Closed-walk bounds for the Γ-matrix Kitaev model on a 1/4-depleted square lattice, K = (3, 1, 3, 3)

Spins 3/2, each with five anticommuting Hermitian matrices Γ that square to 1, sit on an infinite square lattice with 1/4 of its sites removed. Its 2D cell has six sites (A1, A2, B1, B2, C1, C2), and B2(−1,0) is B2 shifted by (−1,0) cells. Each cell's nine bonds form four symmetry classes:
class 1, K₁ = 3: A1–B2, A1–B2(−1,0), A2–B1, A2–B1(1,0) (making chains)
class 2, K₂ = 1: A1–C2(0,1), A2–C1 (making dimers)
class 3, K₃ = 3: C1–C2 (making dimers)
class 4, K₄ = 3: A1–B1, A2–B2 (making dimers)
A site uses a different Γ for each of its bonds in H = Σ K ΓᵢΓⱼ. Bound the ground-state energy per site, e, without assuming a flux sector.

Bounds are rounded outwards (lower ones down, upper ones up), and any percentage after “over” down. Gaps come from the printed bounds.

Kitaev's mapping turns H into free Majorana fermions with conserved bond signs uᵢⱼ = −uⱼᵢ = ±1. For the best signs, e = −⟨|ε|⟩/2, averaged over the eigenvalues ε of Mᵢⱼ = iKuᵢⱼ. Row sums show |ε| ≤ 10. The moments μₙ = ⟨εⁿ⟩ count closed walks, and odd loops cancel against their reverses. Let w₁, w₂, w₃ be the mean product of iu around these loops, from −1 (π flux) to 1:
w₁: A1–B1–A2–B2, two squares a cell
w₂: A1–B2–A2–B1–A2(−1,0)–B2(−1,0), two hexagons a cell
w₃: A1–B2–A1(1,0)–B1(1,0)–A2–B1–A2(−1,0)–B2(−1,0), two octagons a cell
With ΣK² = 28 at A1, 27 at B1 and 10 at C1,
  μ₂ = 65/3
  μ₄ = 2657/3 + 216w₁
  μ₆ = 137054/3 + 23976w₁ + 2916w₂
  μ₈ = 7824881/3 + 2061936w₁ + 466560w₂ + 34992w₃

Cauchy–Schwarz gives e ≥ −√μ₂/2 ≥ −2.3274. An even polynomial that touches t = |ε| from above at 4 and 6 uses more:
  71424 + 9328t² − 128t⁴ + t⁶ − 48000t = (t − 4)²(t − 6)²(124 + 20t + t²) ≥ 0.
Averaging gives 48000⟨|ε|⟩ ≤ 205850 − 3672w₁ + 2916w₂, which is at most 212438, at w₁ = −1 and w₂ = 1. So e ≥ −106219/48000 > −2.2129.

For a trial sector, take u = 1 along each bond as listed, but −1 on A1–B1, repeated in every cell. Then w₁ = −1, w₂ = 1 and w₃ = −1, and this sector has μ₄ = 2009/3 and μ₆ = 73874/3. Hölder's inequality gives e ≤ −√(μ₂³/μ₄)/2 ≤ −1.9486, and polynomials under |ε| of degree 8, 12, 16 and 60 give −2.1545, −2.1907, −2.1973 and −2.1989. An uncertified band sum is −2.1989.

Any even polynomial above |ε| on [0, 10] bounds e from below once every loop is given its worst flux. A linear program picks one of each degree, and Sturm's theorem checks it. The last two columns describe the uncertified optimum, and like the gap they use the loop relations.
degree | loop types | e ≥ | with loop relations | relative gap to −2.1989 | touches at t | w₁, w₂, w₃
2 | 0 | −2.3274 | −2.3274 | 5.8% | 4.7 | –
4 | 1 | −2.2748 | −2.2748 | 3.5% | 4.4, 10.0 | −1
6 | 2 | −2.2071 | −2.2071 | 0.37% | 3.3, 6.3 | −1, 1
8 | 3 | −2.2048 | −2.2048 | 0.27% | 3.2, 6.2, 10.0 | −1, 1, −1
10 | 6 | −2.2010 | −2.2000 | 0.050% | 3.0, 5.2, 6.7 | −1.00, 1, −1.00
12 | 11 | −2.2010 | −2.1997 | 0.036% | 2.9, 4.9, 6.6, 10.0 | −1, 1, −1
14 | 26 | −2.2010 | −2.1992 | 0.014% | 2.8, 4.5, 6.3, 7.0 | −1.00, 1, −1.00
16 | 60 | −2.2010 | −2.1991 | 0.0091% | 2.8, 4.1, 5.7, 6.7, 10.0 | −1, 1, −1
18 | 167 | −2.2010 | −2.1990 | 0.0045% | 2.7, 4.0, 5.5, 6.6, 7.6 | −1, 1, −1
Loops of types 1 and 2 merge into one of type 3, whose sign is their product. That relation requires −w₁ + w₂ + w₃ ≤ 1. Without the relations, the optimum at degree 10 has w₁ = −1, w₂ = 1 and w₃ = −0.80, which makes the left side 1.2.

The best lower bound is the table's entry for degree 18 with loop relations, from a separate polynomial that isn't printed. So −2.1990 ≤ e ≤ −2.1989. At degree 18 with the loop relations, w₁ ≥ −0.99 would force e ≥ −2.1980, so over 99% of those squares have π flux; and w₂ ≤ 0.99 would force e ≥ −2.1983, so over 99% of those hexagons have zero flux; and w₃ ≥ −0.99 would force e ≥ −2.1985, so over 99% of those octagons have π flux.